A nuclear rotor with a frozen quasiparticle at spin 25/2: bounds from sums of squares

A rigid core with rotational constants a_k = 3, 12, 4 carries a fixed angular momentum j = (0, 0, 11/2). Its energy is Σ a_k (S_k − j_k)², less the constant 121. On the 26 states of S = 25/2, with [S_x, S_y] = iS_z,
H = 3 S_x² + 12 S_y² + 4 S_z² − 44 S_z.
Bound the lowest eigenvalue E.

Bounds are rounded outwards (lower ones down, upper ones up). Gaps and percentages come from the printed numbers, unless stated otherwise.

A coherent state along the unit vector n has ⟨S_x²⟩ = 150 n_x² + 6.25, so ⟨H⟩ = 450 n_x² + 1800 n_y² + 600 n_z² − 550 n_z + 118.75. At n = (0, 0, 1), E ≤ 168.8. At the unrounded minimum the curvatures of ⟨H⟩/S are 20.00 and 236.0, so harmonic fluctuations would lower its 168.75 by (√236.0 − √20.00)²/4, to 139.10 (uncertified). With m the projection on the unrounded best n, the states m = 23/2 and 21/2 lie 128 and 249 above m = 25/2, and |⟨25/2|H|21/2⟩| ≈ 77.9. Mixing m ≥ 21/2 gives E ≤ 146.37, m ≥ 17/2 gives E ≤ 140.56, m ≥ 9/2 gives E ≤ 138.46 and m ≥ −7/2 gives E ≤ 138.34.

Berezin–Lieb. H is an integral over coherent-state projectors, which resolve the identity, of a function found by S_x → 13.5 n_x and S_x² → 13.5·14 n_x² − 6.75. So E is at least that function's minimum on the sphere. The function is 567 n_x² + 2268 n_y² + 756 n_z² − 594 n_z − 128.25. Adding −453.6 (n² − 1) and completing squares, E ≥ −128.25 + 453.6 − 297²/302.4 ≥ 33.6.

Real squares. Adding −2.3 times the Casimir S_x² + S_y² + S_z² = 168.75 gives H − 388.125 = 0.7 S_x² + 9.7 S_y² + 1.7 S_z² − 44 S_z. Completing each square, E ≥ 388.125 − 22²/1.7 ≥ 103.4. Equality would need the sharp values S_x = 0, S_y = 0 and S_z ≈ 12.9, against ΔS_x ΔS_y ≥ |⟨S_z⟩|/2 ≈ 6.45.

Complex squares are positive too, and bring in the commutators:
A = 0.7 S_x + 2.6 iS_y, A†A = 0.49 S_x² + 6.76 S_y² − 1.82 S_z,
B = 1.7 S_z − 20.7, B†B = 2.89 S_z² − 70.38 S_z + 428.49.
With −2.3 times the Casimir,
H − 388.125 = 0.7 S_x² + 9.7 S_y² + 1.7 S_z² − 44 S_z = A†A/0.7 + B†B/1.7 + r S_y² − 20.7²/1.7,
where r = 9.7 − 2.6²/0.7 ≈ 0.043 > 0. So E ≥ 388.125 − 20.7²/1.7 ≥ 136.07.

Diagonalization gives E ≤ 138.3397, which is about 30.4 below the best coherent state's 168.75. Gaps are shares of that 30.4. The ground state's unrounded moments give ⟨A†A/0.7⟩ ≈ 0.39, ⟨B†B/1.7⟩ ≈ 1.8 and ⟨r S_y²⟩ ≈ 0.081. The harmonic estimate is too high by 2.5%. The best sums of squares of polynomials of degree d in the spin give these bounds, beside the (uncertified) moments of their dual solutions. Each row has its own certificate, which isn't printed, so d = 1 can beat the rounded squares above.
d | operators | E ≥ | gap | ⟨S_x²⟩ | ⟨S_y²⟩ | ⟨S_z²⟩ | ⟨S_z⟩ | time
1 | 4 | 136.1751 | 7.1% | 22.15 | 1.64 | 144.96 | 12.04 | 20 ms
2 | 9 | 138.3385 | 0.0039% | 19.50 | 1.88 | 147.37 | 12.10 | 50 ms
exact | – | 138.3396 | – | 19.50 | 1.88 | 147.37 | 12.10 | –

For other spins, with the linear terms multiplied by S/12.5, the energy, that scale and each method's gap are below. The row S = 25/2 uses the figures above, and the others unrounded ones.
S | E ≤ | scale | Berezin–Lieb | real squares | d = 1 | d = 2
3 | 20.2 | 6.64 | 428% | 132% | 27% | 0.13%
6 | 48.3 | 14.1 | 373% | 122% | 14% | 0.024%
25/2 | 138.4 | 30.4 | 345% | 115% | 7.1% | 0.0039%
25 | 425.5 | 62.0 | 330% | 112% | 3.7% | ≤0.01%
50 | 1449.7 | 125 | 322% | 109% | 1.9% | ≤0.01%